Stacking of close-packed layers, with J₁, J₂, J₃, J₅ and K

An infinite stack of close-packed layers has each layer in position A, B or C, unlike the one below. Let σᵢ = +1 if the step to layer i is A→B, B→C or C→A, and −1 otherwise. The energy is the sum over i of w = −J₁σᵢ₋₁σᵢ − J₂σᵢ₋₂σᵢ − J₃σᵢ₋₃σᵢ − J₅σᵢ₋₅σᵢ − Kσᵢ₋₅σᵢ₋₄σᵢ₋₁σᵢ. Bound the least energy per layer, E₀, over all sequences, for (J₁, J₂, J₃, J₅, K) = (−4, −2, −5, −1, −7), (3, −2, −2, −5, −3) and (9, −6, −4, −7, −2).

Call a layer h if its two neighbours have the same position, and c otherwise. Then σ changes sign exactly at the h layers, so the letters fix every term. A sequence is a walk v → v′ on 16 states, the last four symbols, and w(x) is the cost of appending x. For any function u, u(v′) − u(v) telescopes, so E₀ ≥ min [w + u(v′) − u(v)] over all steps. Any cycle's mean cost is an upper bound, and the best u reaches the minimum mean cycle.

For (−4, −2, −5, −1, −7), no step is cheaper than appending h to cccc, so E₀ ≥ −4 − 2 − 5 − 1 − 7 = −19. Howard's policy iteration chooses one step p from each state, at first the cheapest. It keeps the best cycle, reroutes the states that miss it, and solves u(v) = w − (cycle mean) + u(v′) along p. The next round takes the steps of least w + u(v′). The table gives each round's p, after rerouting, and its u.

v | w(c) | w(h) | p₁ | u₁ | p₂ | u₂ | p₃ | u₃
cccc | 19 | −19 | h | 0 | h | 0 | h | −6
ccch | 3 | −3 | c | 11 | c | 11 | h | 5
cchc | 7 | −7 | h | 0 | h | 0 | h | 0
cchh | 15 | −15 | c | 12 | h | 0 | h | 0
chcc | 17 | −17 | h | −10 | h | −10 | h | −10
chch | 5 | −5 | h | −1 | h | −1 | h | −1
chhc | 9 | −9 | h | −11 | h | −11 | h | −11
chhh | 13 | −13 | h | 7 | h | 7 | h | 7
hccc | 3 | −3 | h | 16 | c | 11 | c | 5
hcch | −9 | 9 | c | −1 | c | −1 | c | −1
hchc | −5 | 5 | c | −7 | c | −7 | c | −7
hchh | −1 | 1 | c | −4 | c | −4 | c | −4
hhcc | 5 | −5 | h | 2 | h | 2 | h | 2
hhch | −11 | 11 | c | −10 | c | −10 | c | −10
hhhc | −7 | 7 | c | 3 | c | 3 | c | 3
hhhh | 1 | −1 | c | 12 | c | 12 | c | 12

Gaps are relative to the full range of the energy per layer, from the minimum to the maximum mean cycle, 27.
Round 1: repeating (hhchcchc) = 8H gives E₀ ≤ −8. The worst step, cchh → chhh, gives E₀ ≥ −15 + 7 − 12 = −20, a gap of 44%.
Round 2: repeating (hhchcchc) = 8H gives E₀ ≤ −8. The worst step, ccch → cchh, gives E₀ ≥ −3 − 11 = −14, a gap of 22%.
Round 3: repeating (hhchcchc) = 8H gives E₀ ≤ −8. Take u = u₃. Then no excess Δ = w + u(v′) − u(v) + 8 is negative:

v | u | Δ(c) | Δ(h)
cccc | −6 | 27 | 0
ccch | 5 | 6 | 0
cchc | 0 | 5 | 0
cchh | 0 | 12 | 0
chcc | −10 | 40 | 0
chch | −1 | 7 | 0
chhc | −11 | 30 | 0
chhh | 7 | 17 | 0
hccc | 5 | 0 | 5
hcch | −1 | 0 | 18
hchc | −7 | 0 | 19
hchh | −4 | 0 | 20
hhcc | 2 | 16 | 0
hhch | −10 | 0 | 25
hhhc | 3 | 0 | 2
hhhh | 12 | 0 | 7

Δ vanishes along hhch → hchc → chcc → hcch → cchc → chch → hchh → chhc → hhch, which repeats (cchchhch), the polytype 8H with layers ABCACBCB, so E₀ = (J₂ + 2K)/2 = −8. No other cycle ties. A cheapest fault, …(cchchhch) cchcchchhch (cchchhch)…, pays 5 on cchc → chcc. Now vary J₂ alone. As E₀ is concave, certificates at the crossings and limits (not shown) prove the whole table.

a ground state | E₀ | range
(ch) = 4H | 7 + J₂ | J₂ ≤ −31
(cchch) = 15R | (3J₂ − 27)/5 | −31 ≤ J₂ ≤ −16
(cchchhch) = 8H | (J₂ − 14)/2 | −16 ≤ J₂ ≤ 0
(cccchhhh) = 24R | (−14 − J₂)/2 | 0 ≤ J₂ ≤ 8
(h) = 2H | −3 − J₂ | J₂ ≥ 8

For (3, −2, −2, −5, −3), no step is cheaper than appending c to hhch, so E₀ ≥ −3 − 2 − 2 − 5 − 3 = −15.

v | w(c) | w(h) | p₁ | u₁ | p₂ | u₂
cccc | 9 | −9 | h | 0 | h | 0
ccch | −9 | 9 | c | 14/5 | c | 14/5
cchc | −5 | 5 | c | 28/5 | c | 28/5
cchh | 5 | −5 | h | 38/5 | h | 6
chcc | −1 | 1 | c | 22/5 | c | 22/5
chch | 1 | −1 | h | 12/5 | h | 12/5
chhc | 5 | −5 | h | 2 | h | 2
chhh | −5 | 5 | c | 32/5 | c | 24/5
hccc | −7 | 7 | c | −4/5 | c | −4/5
hcch | −5 | 5 | c | 34/5 | c | 34/5
hchc | −1 | 1 | c | 48/5 | c | 48/5
hchh | −11 | 11 | c | −14/5 | c | −14/5
hhcc | 3 | −3 | h | 10 | c | 42/5
hhch | −15 | 15 | c | 4/5 | c | 4/5
hhhc | −11 | 11 | c | 26/5 | c | 18/5
hhhh | −1 | 1 | c | 52/5 | c | 44/5

Gaps are relative to the full range, 76/5.
Round 1: repeating (hcccc) = 10H gives E₀ ≤ −31/5. The worst step, hhcc → hccc, gives E₀ ≥ 3 − 4/5 − 10 = −39/5, a gap of 11%.
Round 2: repeating (hcccc) = 10H gives E₀ ≤ −31/5. Take u = u₂. Then no excess Δ = w + u(v′) − u(v) + 31/5 is negative:

v | u | Δ(c) | Δ(h)
cccc | 0 | 76/5 | 0
ccch | 14/5 | 0 | 92/5
cchc | 28/5 | 0 | 8
cchh | 6 | 36/5 | 0
chcc | 22/5 | 0 | 48/5
chch | 12/5 | 72/5 | 0
chhc | 2 | 88/5 | 0
chhh | 24/5 | 0 | 76/5
hccc | −4/5 | 0 | 84/5
hcch | 34/5 | 0 | 52/5
hchc | 48/5 | 0 | 0
hchh | −14/5 | 0 | 124/5
hhcc | 42/5 | 0 | 8/5
hhch | 4/5 | 0 | 88/5
hhhc | 18/5 | 0 | 72/5
hhhh | 44/5 | 0 | 36/5

Δ vanishes along ccch → cchc → chcc → hccc → cccc → ccch, which repeats (cccch), the polytype 10H with layers ABCABCBACB, so E₀ = (J₃ + 5J₅ − 3J₁ − J₂ − K)/5 = −31/5. The only other such cycle, (chchh) = 10H, shares no state with it, so there is no residual entropy. Now vary J₅ alone.

a ground state | E₀ | range
(cccch) = 10H | (5J₅ − 6)/5 | J₅ ≤ −3
(cccchchhch) = 30R | (3J₅ − 12)/5 | −3 ≤ J₅ ≤ −8/3
(cchchhch) = 8H | −4 | −8/3 ≤ J₅ ≤ −2
(cch) = 6H | (−14 − J₅)/3 | −2 ≤ J₅ ≤ −1/5
(cchch) = 15R | (−24 − 5J₅)/5 | J₅ ≥ −1/5

For (9, −6, −4, −7, −2), no step is cheaper than appending c to hhch, so E₀ ≥ −9 − 6 − 4 − 7 − 2 = −28.

v | w(c) | w(h) | p₁ | u₁ | p₂ | u₂
cccc | 10 | −10 | h | 0 | h | 0
ccch | −24 | 24 | c | −8/5 | c | −8/5
cchc | −12 | 12 | c | 54/5 | c | 54/5
cchh | −2 | 2 | c | 118/5 | h | 94/5
chcc | −4 | 4 | c | 56/5 | c | 56/5
chch | −10 | 10 | c | 112/5 | c | 112/5
chhc | 2 | −2 | h | 14 | h | 14
chhh | −16 | 16 | c | 26/5 | c | 26/5
hccc | −8 | 8 | c | 18/5 | c | 18/5
hcch | −14 | 14 | c | 42/5 | c | 42/5
hchc | −2 | 2 | c | 104/5 | c | 104/5
hchh | −20 | 20 | c | 28/5 | c | 28/5
hhcc | 6 | −6 | h | 14 | h | 14
hhch | −28 | 28 | c | 22/5 | c | 22/5
hhhc | −16 | 16 | c | 48/5 | c | 48/5
hhhh | −6 | 6 | c | 76/5 | c | 76/5

Gaps are relative to the full range, 132/5.
Round 1: repeating (hcccc) = 10H gives E₀ ≤ −58/5. The worst step, cchh → chhh, gives E₀ ≥ 2 + 26/5 − 118/5 = −82/5, a gap of 18%.
Round 2: repeating (hcccc) = 10H gives E₀ ≤ −58/5. Take u = u₂. Then no excess Δ = w + u(v′) − u(v) + 58/5 is negative:

v | u | Δ(c) | Δ(h)
cccc | 0 | 108/5 | 0
ccch | −8/5 | 0 | 56
cchc | 54/5 | 0 | 176/5
cchh | 94/5 | 24/5 | 0
chcc | 56/5 | 0 | 64/5
chch | 112/5 | 0 | 24/5
chhc | 14 | 68/5 | 0
chhh | 26/5 | 0 | 188/5
hccc | 18/5 | 0 | 72/5
hcch | 42/5 | 0 | 36
hchc | 104/5 | 0 | 76/5
hchh | 28/5 | 0 | 156/5
hhcc | 14 | 36/5 | 0
hhch | 22/5 | 0 | 204/5
hhhc | 48/5 | 0 | 112/5
hhhh | 76/5 | 0 | 88/5

Δ vanishes along ccch → cchc → chcc → hccc → cccc → ccch, which repeats (cccch), the polytype 10H with layers ABCABCBACB, so E₀ = (J₃ + 5J₅ − 3J₁ − J₂ − K)/5 = −58/5. No other cycle ties. A cheapest fault, …(cccch) cchcccch (cccch)…, pays 64/5 on chcc → hcch. Now vary J₃ alone.

a ground state | E₀ | range
(cch) = 6H | (3J₃ − 10)/3 | J₃ ≤ −28/3
(cccch) = 10H | (J₃ − 54)/5 | −28/3 ≤ J₃ ≤ 1
(chchh) = 10H | (−50 − 3J₃)/5 | 1 ≤ J₃ ≤ 20
(chh) = 9R | −2 − J₃ | J₃ ≥ 20